Casimir inequalities for the spin-½ Heisenberg chain of linked tetrahedra

Each cell n ∈ ℤ has spins aₙ, bₙ, cₙ and dₙ of length ½ (ħ = 1), and

H = Σₙ [aₙ·bₙ + aₙ·cₙ + aₙ·dₙ + bₙ·cₙ + bₙ·dₙ + cₙ·dₙ + dₙ·aₙ₊₁].

Bound the ground-state energy per cell, e, in exact rationals by adding angular momenta.

Bounds and percentage ranges are rounded outwards (lower ends down, upper ends up), but a fraction's decimal after ≈ is rounded to the nearest. The gap and percentages come from the printed bounds.

Averaged over n, let x = ⟨aₙ·bₙ + aₙ·cₙ + bₙ·dₙ + cₙ·dₙ⟩/4, y = ⟨aₙ·dₙ⟩, z = ⟨bₙ·cₙ⟩ and u = ⟨dₙ·aₙ₊₁⟩, so that e = 4x + y + z + u. A block here is two groups of spins, with one coupling inside each and one between them. The pairs in a group of total length A add up to [A(A + 1) − Σs(s + 1)]/2, and groups of lengths A ≥ B have a scalar product in [−B(A + 1), AB]. A block's lowest level, averaged over its images under the lattice's symmetries, is a linear inequality on the means, and a linear program combines these.

Single bonds give x ≥ −3/4, y ≥ −3/4, z ≥ −3/4 and u ≥ −3/4, so e ≥ −3 − 3/4 − 3/4 − 3/4 = −21/4 = −5.25.

Blocks of three spins:
- (a₁ + b₁ + d₁)² ≥ 3/4 (spin ½ or more) puts its three pairs' sum at or above (3/4 − 3×3/4)/2, so 2x + y ≥ −3/4 (the last optimum had −9/4).
- (a₁ + b₁ + c₁)² ≥ 3/4 (spin ½ or more) puts its three pairs' sum at or above (3/4 − 3×3/4)/2, so 2x + z ≥ −3/4 (was −9/4).
Then e = (2x + y) + (2x + z) + u ≥ −3/4 − 3/4 − 3/4 = −9/4 = −2.25. An optimal point is x = −1/4, y = −1/4, z = −1/4, u = −3/4. Such blocks of four, five or six gain nothing in x, y, z and u alone.

Bring in the uncoupled p = ⟨bₙ·aₙ₊₁ + cₙ·aₙ₊₁ + dₙ·bₙ₊₁ + dₙ·cₙ₊₁⟩/4, which must cancel in the end:
- With b₁ + d₁ of length 0 or 1, 2 (b₁ + d₁)·(a₁ + c₁ + a₂) + 5 b₁·d₁ is at least 0 − 15/4 = −15/4 or −5 + 5/4 = −15/4, so 9x + 2y + 2z + 2u + 2p ≥ −15/4.
- With b₁ + c₁ + a₂ of length ½ or 3/2, 3 d₁·(b₁ + c₁ + a₂) + b₁·c₁ + b₁·a₂ + c₁·a₂ is at least −9/4 − 3/4 = −3 or −15/4 + 3/4 = −3, so 6x + z + 3u + 2p ≥ −3.
- d₁·(a₁ + a₂) ≥ −½×(1 + 1), so y + u ≥ −1.
- With b₁ + c₁ of length 0 or 1, −2 a₂·(b₁ + c₁) + b₁·c₁ is at least 0 − 3/4 = −3/4 or −1 + 1/4 = −3/4, so z − 4p ≥ −3/4.
Then e = (2/11)(2x + y) + (4/11)(9x + 2y + 2z + 2u + 2p) + (2/33)(6x + z + 3u + 2p) + (1/11)(y + u) + (7/33)(z − 4p) ≥ −3/22 − 15/11 − 2/11 − 1/11 − 7/44 = −85/44 ≈ −1.9318. An optimal point is x = −9/44, y = −15/44, z = −5/44, u = −29/44, p = 7/44.

Bring in the uncoupled q = ⟨aₙ·aₙ₊₁ + dₙ·dₙ₊₁⟩/2, which must cancel in the end:
- With a₁ + b₁ + c₁ + a₂ of length 0, 1 or 2, 4 d₁·(a₁ + b₁ + c₁ + a₂) + a₁·b₁ + a₁·c₁ + a₁·a₂ + b₁·c₁ + b₁·a₂ + c₁·a₂ is at least 0 − 3/2 = −3/2, −4 − 1/2 = −9/2 or −6 + 3/2 = −9/2, so 10x + 4y + z + 4u + 2p + q ≥ −9/2.
- With a₁ + b₁ + c₁ of length ½ or 3/2, −3 a₂·(a₁ + b₁ + c₁) + a₁·b₁ + a₁·c₁ + b₁·c₁ is at least −3/4 − 3/4 = −3/2 or −9/4 + 3/4 = −3/2, so 2x + z − 6p − 3q ≥ −3/2.
Then e = (1/4)(10x + 4y + z + 4u + 2p + q) + (2/3)(2x + z) + (1/12)(2x + z − 6p − 3q) ≥ −9/8 − 1/2 − 1/8 = −7/4 = −1.75. An optimal point is x = −1/4, y = −1/12, z = −1/4, u = −5/12, p = 0, q = 1/4.

All two-group blocks of up to six among seven consecutive spins (ordered a₁, b₁, c₁, d₁, a₂, …), with 11 unknowns, stay at −7/4. The uncoupled p and q were picked with hindsight, by trying subsets of the means in this program's certificate.

From above, take products of blocks in which two groups at full length are coupled to their least total spin. The projection theorem gives the moments, and a bond between blocks has their product. Periods of 1 and 2 cells were searched.
- Single spins, repeated every cell: point a₁, c₁ up and b₁, d₁ down. Then x = (−2×1/4 + 2×1/4)/4 = 0, y = −1/4, z = −1/4 and u = −1/4, so e ≤ −3/4 = −0.75.
- Pairs, repeated every cell: couple a₁ with b₁ to a singlet, so that ⟨a₁·b₁⟩ = −3/4; likewise c₁ with d₁. Then x = (−2×3/4 + 2×0)/4 = −3/8, y = 0, z = 0 and u = 0, so e ≤ −3/2 = −1.5.
- Up to four spins: nothing lower was found.

Numerically, weighted clusters of 13 spins certify e ≥ −1.663 (0.5 s for the best cluster tried), and a matrix-product state of bond dimension 32 certifies e ≤ −1.636 (2 s). The gap between the rational bounds −7/4 and −3/2 is 0.250, about 15% of |e| ≈ 1.636. By the numerical bounds, the rational lower bound's own error is 34 to 46% of that gap.

The matrix-product state has x = 0.000, y = −0.469, z = −0.750, u = −0.418, p = 0.000 and q = 0.182 (uncertified). Its excess over −7/4 is the sum of each inequality's slack times its multiplier:

inequality | slack | multiplier | product
10x + 4y + z + 4u + 2p + q ≥ −9/2 | 0.384 | 1/4 | 0.096
2x + z ≥ −3/4 | 0.000 | 2/3 | 0.000
2x + z − 6p − 3q ≥ −3/2 | 0.204 | 1/12 | 0.017

These products, from the rounded means, add up to 0.113.